The mixture A₅B₃C₂ in a three-dimensional trap, with Gaussian forces

Five bosons A of mass 3, three bosons B of mass 2 and two bosons C of mass 4 move in ℝ³, each with p²/2m + ½mx² (ħ = ω = 1). A pair at distance r has V = 0.5 exp(−r²/2.25) for AA, V = −exp(−r²/2.25) for AB, V = −0.5 exp(−r²/2.25) for AC, V = exp(−r²/2.25) for BB, V = −exp(−r²/2.25) for BC and V = −exp(−r²/2.25) for CC. E is the ground-state energy.

Bounds, including those on the pairs' levels, are rounded outwards (lower ones down, upper ones up). The gap and percentages come from the printed numbers.

The total mass is 15 + 6 + 8 = 29. Post's identity makes H − 3/2 a sum of pair terms ½wp² + ½kr² + V, with k = mm′/29 and w = (m + m′)²/(29mm′). Bazley's projection certifies their levels.
pair | number | k | w | √(wk) | first order | level ≥
AA | 10 | 9/29 | 4/29 | 0.206897 | 0.3103 + 0.3388 | 0.6218
AB | 15 | 6/29 | 25/174 | 0.1724 | 0.2586 − 0.6234 | −0.4526
AC | 10 | 12/29 | 49/348 | 0.2414 | 0.3621 − 0.3538 | −0.0063
BB | 3 | 4/29 | 4/29 | 0.1379 | 0.2069 + 0.5760 | 0.5713
BC | 6 | 8/29 | 9/58 | 0.206897 | 0.3103 − 0.6495 | −0.4103
CC | 1 | 16/29 | 4/29 | 0.27586 | 0.4138 − 0.7401 | −0.3651
So E ≥ 1.5 + 10 × 0.6218 − 15 × 0.4526 − 10 × 0.0063 + 3 × 0.5713 − 6 × 0.4103 − 0.3651 = −0.2470.

The internal kinetic energy of A₅, B₃ and C₂ can be reshared, since any normalized mix of pᵢ − P/N, pⱼ − P′/N′ and two species' relative momentum is conjugate to r, with P and P′ their total momenta. A share s from N bosons of total mass M gives like pairs w = 4s/M, and n unlike pairs √w = Σ√(s(N − 1)²/Mn) + √((M + M′)²/29MM′n). A gives 0.082 (was 15/29) to AA, 0.557 (was 6/29) to AB and 0.361 (was 8/29) to AC; B gives 0.66 (was 15/29) to AB, 0.03 (was 6/29) to BB and 0.31 (was 8/29) to BC; C gives 0.416 (was 15/29) to AC, 0.301 (was 6/29) to BC and 0.283 (was 8/29) to CC (0.88 s to optimize).
pair | w, rounded down | √(wk) | first order | level ≥
AA | 0.082 × 4/15 ≥ 0.021866 | 0.08238 | 0.1236 + 0.4230 | 0.5154
AB | [√(0.557 × 16/225) + √(0.66 × 2/45) + √(49/4350)]² ≥ 0.22697 | 0.2167 | 0.3251 − 0.5637 | −0.3268
AC | [√(0.361 × 8/75) + √(0.416 × 1/80) + √(529/34800)]² ≥ 0.15337 | 0.2519 | 0.3779 − 0.3491 | 0.0142
BB | 0.03 × 2/3 ≥ 0.020000 | 0.05252 | 0.0788 + 0.7909 | 0.4940
BC | [√(0.31 × 1/9) + √(0.301 × 1/48) + √(49/2088)]² ≥ 0.17470 | 0.2195 | 0.3293 − 0.6349 | −0.3772
CC | 0.283 × 1/2 ≥ 0.14150 | 0.2794 | 0.4191 − 0.7375 | −0.3573
Now E ≥ 1.5 + 10 × 0.5154 − 15 × 0.3268 + 10 × 0.0142 + 3 × 0.4940 − 6 × 0.3772 − 0.3573 = 0.7555.

From above take exp(−½Σar²), with a = 0.23 for AA, 0.38 for AB, 0.54 for AC, 0.013 for BB, 0.47 for BC and 0.81 for CC. A pair has ⟨r²⟩ = (3/2)R and ⟨exp(−r²/2.25)⟩ = (1 + R/2.25)^(−3/2), where R is its resistance in a network of conductances a. Modes within A have stiffness 5 × 0.23 + 3 × 0.38 + 2 × 0.54 = 3.37, within B have stiffness 5 × 0.38 + 3 × 0.013 + 2 × 0.47 = 2.879 and within C have stiffness 5 × 0.54 + 3 × 0.47 + 2 × 0.81 = 5.73. Energies are rounded up.
pair | R | (3/4)a(1/m + 1/m′) | (3/4)kR | ⟨V⟩ | all such pairs
AA | 2/3.37 ≈ 0.5935 | 0.1150 | 0.1382 | 0.3520 | 6.0520
AB | (4/5)/3.37 + (2/3)/2.879 + 1/7.5526 ≈ 0.6014 | 0.2375 | 0.0934 | −0.7009 | −5.5500
AC | (4/5)/3.37 + (1/2)/5.73 + 1/7.287 ≈ 0.4619 | 0.2363 | 0.1434 | −0.3778 | 0.0190
BB | 2/2.879 ≈ 0.6947 | 0.0098 | 0.0719 | 0.6680 | 2.2491
BC | (2/3)/2.879 + (1/2)/5.73 + 1/5.593 ≈ 0.4976 | 0.2644 | 0.1030 | −0.7410 | −2.2416
CC | 2/5.73 ≈ 0.3490 | 0.3038 | 0.1445 | −0.8054 | −0.3571
With the centre of mass, E ≤ 1.6714.

So 0.7555 ≤ E ≤ 1.6714. The gap 0.9159 is 3.6% of the trial state's Σ|⟨V⟩| = 25.1, and resharing closed 52% of Post's. Gaussians of the unrounded widths overshoot the reshared levels by totals of 0.0243 for AA, 0.0356 for AB, 0.0044 for AC, 0.8025 for BB, 0.0150 for BC and 0.0005 for CC, leaving 0.0336 for the trial state's extra kinetic energy and rounding. Attraction wins, as E is below the free 15. Without the trap this state has internal energy −5.023 or less, so some of the atoms bind by themselves.

Changing only AB gives:
V for AB | A's share to AB | Post | reshared | upper
exp(−r²/2.25) | 0.085 | 17.220 | 18.015 | 20.092
−0.5 exp(−r²/2.25) | 0.43 | 5.351 | 5.999 | 6.803
−2 exp(−r²/2.25) | 0.711 | −12.253 | −10.356 | −9.252